Moment hierarchy for the spin-1/2 Heisenberg model on the Kekulé honeycomb lattice, J = (1, 0.2)

Spins 1/2 sit on the infinite Kekulé honeycomb lattice. Its 2D cell has six sites (A1 to A6), and A6(0,−1) is A6 shifted by (0,−1) cells. Each cell's nine bonds form two symmetry classes:
class 1, J₁ = 1: A1–A2, A1–A4, A2–A3, A3–A6, A4–A5, A5–A6 (making hexagons)
class 2, J₂ = 0.2: A1–A6(0,−1), A2–A5(1,−1), A3–A4(1,0) (making dimers)
H = Σ J Sᵢ·Sⱼ counts each bond once, with ħ = 1. Bound the ground-state energy per site, e.

Bounds and proved ranges are rounded outwards (lower ends down, upper ends up), and a tiny safety margin can shift even round values. Gaps and percentages come from the printed numbers.

Let c₁, c₂ be the means of ⟨S·S⟩ over each class. Then e = c₁ + 0.1 c₂. Squares give a first bound. Their four-spin terms cancel by S×S = iS, and an unbonded pair is given its extreme S·S.
Let S be A1's spin, and L₁ the sum over A2, A4 and L₂ the spin of A6(0,−1). For U = −2.04 S − 0.5 L₁ − 0.08 L₂ + iS×(L₁ + 0.16 L₂) and V = 1.02 + S·(L₁ + 0.16 L₂),
  0 ≤ U†·U + V² = 4.1616 + 6.16 S·L₁ + 1.2544 S·L₂ + L₁² + 0.32 L₁·L₂ + 0.0256 L₂².
On average S·L₁ = 2c₁, S·L₂ = c₂, L₁² ≤ 2, L₁·L₂ ≤ 0.5 and L₂² = 0.75, so 12.32 c₁ + 1.2544 c₂ ≥ −6.3408.
Multiplying by 0.08117 gives e ≥ −0.51469 + R, with the remainder R = −0.00002 c₁ − 0.00182 c₂ (rounded away from zero). Since c₁ ≤ 1/4 and c₂ ≤ 1/4, R ≥ −0.00046. So e ≥ −0.5152.

Any state bounds e from above. These repeat a unit along the given cell vectors, perhaps with commuting or disjoint gates on top, so that interval arithmetic can evaluate them on the infinite lattice.
optimized unit | repeated by | e ≤
six unentangled spins | (1,0) (0,1) | −0.275 + 10⁻⁶
six spins with 9 commuting gates exp(−iθSᶻSᶻ), one a bond, in local axes | (1,0) (0,1) | −0.4192
one 12-site cluster | (1,0) (1,−2) | −0.4674
one 12-site cluster joined by three 4-site gates | (1,0) (1,−2) | −0.4679

The matrix ⟨P†Q⟩ over any list of operators is positive semidefinite in every state. A ground state averaged over symmetries keeps its energy, so entries can be equated under translations and 12 point operations, and many vanish or coincide by spin symmetries and time reversal. Optimizing over the remaining entries, or moments, is a semidefinite program, whose dual certificate is verified in interval arithmetic. The list is centred on A1, with 1 included, and reach is the sum of an operator's sites' distances from the centre, in bonds. For example, with A1, A2, A6(0,−1) as sites 0 to 2, the matrix's real part, summed over components, includes
P \ Q | S₀ | S₁ | S₂ | iS₀×S₁ | iS₀×S₂
S₀ | 3/4 | c₁ | c₂ | −c₁ | −c₂
S₁ | c₁ | 3/4 | ⟨S₁·S₂⟩ | c₁ | 0
S₂ | c₂ | ⟨S₁·S₂⟩ | 3/4 | 0 | c₂
iS₀×S₁ | −c₁ | c₁ | 0 | 3/8 − (1/2)c₁ | (1/2)⟨S₁·S₂⟩
iS₀×S₂ | −c₂ | 0 | c₂ | (1/2)⟨S₁·S₂⟩ | 3/8 − (1/2)c₂

rung | operators added (how many) | moments | e ≥ | relative gap to −0.4679 | uncertified c₁, c₂ | seconds
1 | Sᵢ to reach 1 (4) | 4 | −0.8251 | 76% | −0.75, −0.75 | <0.1
2 | Sᵢ to reach 7 (85) | 103 | −0.8251 | 76% | −0.75, −0.75 | <0.1
3 | Sᵢ·Sⱼ on bonds to reach 9 (57) | 195 | −0.5983 | 28% | −0.57, −0.28 | 0.2
4 | Sᵢ×Sⱼ on bonds to reach 9 (57) | 379 | −0.4797 | 2.5% | −0.46, −0.16 | 0.5
5 | rank-2 SᵢSⱼ on bonds to reach 9 (57) | 379 | −0.4797 | 2.5% | −0.46, −0.16 | 0.6
6 | products of spins two steps apart to reach 4 (81) | 1000 | −0.4745 | 1.4% | −0.46, −0.13 | 2
7 | three-spin products to reach 3 (36) | 1394 | −0.4707 | 0.60% | −0.46, −0.08 | 3
8 | Sᵢ to reach 8 (109); Sᵢ·Sⱼ on bonds to reach 15 (144); Sᵢ×Sⱼ on bonds to reach 15 (144); rank-2 SᵢSⱼ on bonds to reach 15 (144); products of spins two steps apart to reach 10 (405); three-spin products to reach 8 (132) | 5379 | −0.4704 | 0.53% | −0.46, −0.07 | 100
Rank 2 is the symmetric traceless part of the tensor product, and pairs two steps apart get all three products. Three-spin products live on connected triples, as Sᵢ(Sⱼ·Sₖ) and Sᵢ·(Sⱼ×Sₖ). The levels of a two-arm star require 2c₁ ≥ −1, but rungs 1, 2 and 3 have −1.50, −1.50 and −1.14. Rung 4 has −0.92.

Starting from rung 7's −0.4707, each group of operators is either dropped or extended by one shell, and the extensions' gains were used to choose rung 8:
operators | e ≥ if dropped | next reach (how many) | moments | e ≥ if extended
Sᵢ | −0.4717 | 8 (109) | 1545 | −0.4707
Sᵢ·Sⱼ on bonds | −0.4707 | 11 (81) | 1487 | −0.4707
Sᵢ×Sⱼ on bonds | −0.4719 | 11 (81) | 1580 | −0.4706
rank-2 SᵢSⱼ on bonds | −0.4707 | 11 (81) | 1673 | −0.4707
products of spins two steps apart | −0.4714 | 6 (162) | 1793 | −0.4706
three-spin products | −0.4745 | 5 (48) | 1552 | −0.4706
Dropping three-spin products costs most, 0.0038 or 136% of that rung's gap. Adding Sᵢ·Sⱼ on bonds gained 0.2268 at first, but none of that is lost by dropping them now.

Rung 8 raises the −0.5152 worked out above to −0.4704, with a separate certificate that isn't printed. So −0.4704 ≤ e ≤ −0.4679, which is 0.1929 to 0.1954 below the unentangled state's −0.275. Quantum Monte Carlo on 864 sites at temperature 1/40 gives an uncertified −0.4690 ± 0.0001, 56% of the way from the lower bound to the upper. Minimizing and maximizing a mean under rung 7 and e ≤ −0.4679 bounds it too.
symmetry-averaged mean | rung 8, uncertified | best trial state | proved range
c₁ | −0.464 | −0.466 | −0.468 to −0.453
c₂ | −0.068 | −0.017 | −0.146 to −0.008
S·S on A1–A3 (2 steps) | 0.207 | not run | 0.185 to 0.225
S·S on A1–A3(−1,0) (2 steps) | 0.051 | not run | 0.000 to 0.109
S·S on A1–A6 (3 steps) | −0.228 | not run | −0.269 to −0.188
S·S on A1–A2(−1,0) (3 steps) | −0.045 | not run | −0.115 to 0.018
S·S on A1–A1(1,0) (4 steps) | 0.042 | not run | not run

At other values of J₂, rung 7 and a state with commuting gates, its repeating unit and angles chosen afresh for each row, give these bounds, beside the rung's uncertified means:
J₂ | e ≥ | e ≤ | relative gap | c₁ | c₂ | S·S on A1–A3
−0.4 | −0.4764 | −0.4192 | 14% | −0.46 | 0.08 | 0.21
−0.2 | −0.4698 | −0.4114 | 14% | −0.46 | 0.05 | 0.21
0 | −0.4672 | −0.4045 | 16% | −0.47 | 0.00 | 0.21
0.4 | −0.4827 | −0.4376 | 10% | −0.45 | −0.16 | 0.20
0.6 | −0.5033 | −0.4601 | 9.4% | −0.43 | −0.24 | 0.20
1 | −0.5660 | −0.5191 | 9.0% | −0.38 | −0.38 | 0.19